Local energies of the Heisenberg chain in a field

Each site n ∈ ℤ has a spin ½, with Pauli matrices Xₙ, Yₙ, Zₙ, and

H = Σₙ [XₙXₙ₊₁ + YₙYₙ₊₁ + ZₙZₙ₊₁ − Zₙ].

Bound the ground-state energy per site, e, by Barta's inequality with Jastrow functions.

Bounds are rounded outwards (lower ones down, upper ones and ⟨H⟩ up), but a fraction's decimal after ≈ is rounded to the nearest. Gaps come from the printed bounds.

Turning sites 1, 3, … by π about z leaves no positive off-diagonal element. The ground state is then nonnegative, so for any ψ > 0, e is an average of the local energy Hψ/ψ per site over configurations, and at least its minimum.

For ψ = 1 the local energy is 0 on the repeated pattern ↑, 2 on ↓, −3 on ↑↓, −2 on ↑↑↓ and −1.5 on ↑↑↑↓, and a search of all patterns finds nothing lower than −3.

For ψ = Πₙ u^((1/2) ZₙZₙ₊₁), lowering Zₙ and raising Zₙ₊₁ multiplies ψ by u^(−Zₙ₋₁ + Zₙ₊₂) (with the values before the move).

pattern | local energy | at u = 5/7
↑ | 0 | 0.0000
↓ | 2 | 2.0000
↑↓ | −1 − 2u² | −2.0204
↑↑↓ | −2 | −2.0000
↑↑↓↓ | −u⁻² | −1.9600

Each piece of the local energy depends on at most four consecutive spins, so a configuration is a path through overlapping words, and the lowest is a cycle. The table shows a few, including the lowest from a search of them all, the pattern ↑↓, so e ≥ −99/49 ≈ −2.0204. In units of 1/1225, the pieces that depend on a word's last spin and on none later add up to 0 on ↑↑↑↑, 0 on ↑↑↑↓, −4900 on ↑↑↓↑, −2352 on ↑↑↓↓, −2450 on ↑↓↑↑, −1250 on ↑↓↑↓, −2450 on ↑↓↓↑, 2450 on ↑↓↓↓, 0 on ↓↑↑↑, 0 on ↓↑↑↓, −3700 on ↓↑↓↑, 0 on ↓↑↓↓, −4802 on ↓↓↑↑, −2450 on ↓↓↑↓, −2450 on ↓↓↓↑, 2450 on ↓↓↓↓. With V equal to 0 on ↑↑↑, −2425 on ↑↑↓, 0 on ↑↓↑, −2302 on ↑↓↓, 0 on ↓↑↑, −1225 on ↓↑↓, −2327 on ↓↓↑, −2302 on ↓↓↓, adding V(word without its first spin) − V(word without its last) brings each to −2475 or more.

For ψ = Πₙ u^((1/2) ZₙZₙ₊₁) v^((1/2) ZₙZₙ₊₂) w^((1/2) ZₙZₙ₊₃), lowering Zₙ and raising Zₙ₊₁ multiplies ψ by u^(−Zₙ₋₁ + Zₙ₊₂) v^(−Zₙ₋₂ + Zₙ₋₁ − Zₙ₊₂ + Zₙ₊₃) w^(−Zₙ₋₃ + Zₙ₋₂ − Zₙ₊₃ + Zₙ₊₄).

pattern | local energy | at u = 12/23, v = 16/19, w = 24/25
↑ | 0 | 0.0000
↓ | 2 | 2.0000
↑↓ | −1 − 2u²v⁻⁴w⁴ | −1.9195
↑↑↓ | −2/3 − (4/3)v²w⁻⁴ | −1.7799
↑↑↑↓↓ | −0.8u⁻²v²w² | −1.9207
↑↑↓↑↓ | −1.6 − 0.8u²v⁻²w⁻² | −1.93321
↑↑↓↑↓↑↓ | −10/7 − (4/7)(u²v⁻⁴w² + u²v⁻²) | −1.9330

With words of eight spins, the search finds no cycle below the pattern ↑↑↓↑↓, so e ≥ −1.9333.

A matrix-product state of bond dimension 32 gives e ≤ −1.830. Each row below optimizes one factor for every product of z components of its type. The factors printed above were simplified, so a row of the same type can do better. A gap is the distance to −1.830 as a fraction of |e| ≈ 1.830.

products | factors | e ≥ | gap | some lowest patterns | ⟨H⟩ in ψ | time
one site | 1 | −3 | 64% | ↑↓ | −0.99999 | 0.01 s
pairs, distance ≤ 1 | 2 | −2.00001 | 9.3% | ↑↓, ↑↑↓↓ | −1.518 | 0.01 s
pairs, distance ≤ 2 | 3 | −2.00001 | 9.3% | ↑↓, ↑↑↓, ↑↑↓↓ | −1.518 | 0.01 s
pairs, distance ≤ 3 | 4 | −1.932 | 5.6% | ↑↑↑↓↓, ↑↑↓↑↓, ↑↑↓↑↓↑↓ | −1.673 | 0.01 s
pairs, distance ≤ 4 | 5 | −1.904 | 4.0% | ↑↑↑↑↓↓↓, ↑↑↓↑↑↓↓, ↑↑↓↑↓↑↓ | −1.705 | 0.02 s
pairs, distance ≤ 5 | 6 | −1.904 | 4.0% | ↑↑↑↑↓↓↓, ↑↑↓↑↑↓↓, ↑↑↓↑↓↑↓ | −1.696 | 0.04 s
pairs, distance ≤ 6 | 7 | −1.888 | 3.2% | ↑↑↑↑↑↓↓↓↓, ↑↑↑↑↓↓↑↓↓, ↑↑↓↑↓↑↑↓↓ | not computed | 0.1 s
degree ≤ 4, distance ≤ 4 | 15 | −1.894 | 3.5% | ↑↑↑↑↓↓↓, ↑↑↑↓↑↓↓, ↑↑↑↓↓↑↓ | −1.094 | 0.1 s
degree ≤ 4, distance ≤ 5 | 26 | −1.894 | 3.5% | ↑↑↓, ↑↓↓↓↓, ↑↑↑↓↓↓ | −1.456 | 0.6 s

So local energies and that state give −1.888 ≤ e ≤ −1.830. The lower bound comes from the optimized factors of the row “pairs, distance ≤ 6”, by a separate certificate that is not printed. For comparison, locally translation-invariant density matrices on seven spins give e ≥ −1.894 (0.4 s).